Delsarte–Yudin bounds for 74 axes on ℝP³ with the flat-topped repulsion exp(−(r/0.6)³)

N = 74 undirected axes in ℝ⁴ act as classical particles. Two at an angle θ have the distance r = sin θ. (As unit quaternions they are orientations of a rigid body, and θ is half the rotation angle.) The energy E sums exp(−(r/0.6)³) over all 2701 pairs, and E₀ is its minimum. Particles may coincide.

Bounds are rounded outwards (lower ones down, upper ones up). Gaps and the slack on the trial come from the printed bounds.

Write exp(−(r/0.6)³) as f(t), with t = cos²θ. The zonal polynomials of ℝP³ are P₁ = (4t − 1)/3, P₂ = (16t² − 12t + 1)/5, P₃ = (64t³ − 80t² + 24t − 1)/7, P₄ = (256t⁴ − 448t³ + 240t² − 40t + 1)/9, P₅ = (1024t⁵ − 2304t⁴ + 1792t³ − 560t² + 60t − 1)/11, … By the addition theorem, each structure factor S_k = 1 + (1/37) Σ_pairs P_k(t) is a sum of squares. For h = Σ c_k P_k,
E = 2738 c₀ − 37 h(1) + Σ_pairs (f − h) + 37 Σ_(k≥1) c_k S_k,
so E₀ ≥ 2738 c₀ − 37 h(1) if h ≤ f and c₁, c₂, … ≥ 0. Numerically f = 0.119 + 0.531 P₁ + 0.408 P₂ + 0.0679 P₃ − 0.0611 P₄ − 0.0430 P₅ − 0.0135 P₆ + … The negative P₄ term rules out h = f.

Linear programs find h, and interval arithmetic proves h ≤ f. The dual optimum (uncertified) gives a particle w partners at each contact point t, and its first negative S_k shows the least degree worth trying next.
degree | t (w) with w ≥ 0.01 | f(t) | lower bound | next S_k ≤ −0.002 (k ≤ 20) | seconds
1 | 0.24 (73) | 0.047 | 125 | S₂ = −13 | 0.03
2 | 0 (35.9), 0.471 (37.1) | 0.01, 0.168 | 244.7 | S₃ = −8.2 | 0.04
3 | 0 (30.8), 0.375 (39.5), 1 (2.7) | 0.01, 0.102, 1 | 259.27 | S₅ = −1.7 | 0.05
5 | 0.008 (32.5), 0.386 (37.9), 1 (2.6) | 0.01, 0.108, 1 | 259.86 | – | 0.05

The best of 300 descents puts the particles on 22 sites, to within r = 0.02: 8 sites holding 4 and 14 sites holding 3. Between sites t runs from 4×10⁻⁶ to 0.539. Its S_k start 0.0046, 0.018, 0.31, 9.2, 1.7, 1.7. Its verified energy gives 259.86 ≤ E₀ ≤ 263.20. Random positions average 320.15, so the correlation energy (the amount that the upper bound saves) is 56.95. Relative to the correlation energy, the gap is 243% at degree 1, 32% at 2, 6.9% at 3 and 5.9% at 5.

A short certificate is exactly
h = 0.10841 + 0.4737 P₁ + 0.3452 P₂ + 0.062 P₃ + 0.0106 P₅,
with h ≤ f proved on 21 subintervals. It has h(1) = 0.99991 against f(1) = 1, so E₀ ≥ 259.82. Its slack on the trial is 3.38. From unrounded values, the S_k supply 49.3% of that, including S₁ (2.4%), S₂ (6.7%), S₃ (20.8%) and S₅ (19.4%). The table shares out the rest, assigning the trial's pairs to the nearest local minimum of f − h.
t | P₁, P₂, P₃, P₅ | f | h | pairs | share of slack
0.008 | −0.323, 0.181, −0.116, −0.05 | 0.01031 | 0.01031 | 1272 | 9.4%
0.386 | 0.181, −0.25, 0.004, −0.054 | 0.10781 | 0.10780 | 1339 | 41.1%
1 | 1, 1, 1, 1 | 1.00000 | 0.99991 | 90 | 0.2%

The same h gives E₀ ≥ 0.054205N² − 0.499955N for every N.
N | lower | trial's sites × occupancy | upper
72 | 245.00 | 6×4 + 16×3 | 248.08
73 | 252.36 | 7×4 + 15×3 | 255.59
74 | 259.82 | 8×4 + 14×3 | 263.20
75 | 267.40 | 9×4 + 13×3 | 270.91
76 | 275.09 | 10×4 + 12×3 | 278.72

Must particles come close? If all pairs have r ≥ r₀, h ≤ f is only needed there, and degree 20 gives E ≥ 260.46 for r₀ = 0.05, E ≥ 262.25 for r₀ = 0.1 and E ≥ 268.47 for r₀ = 0.2. The last exceeds the upper bound, so every ground state has a pair with r < 0.2.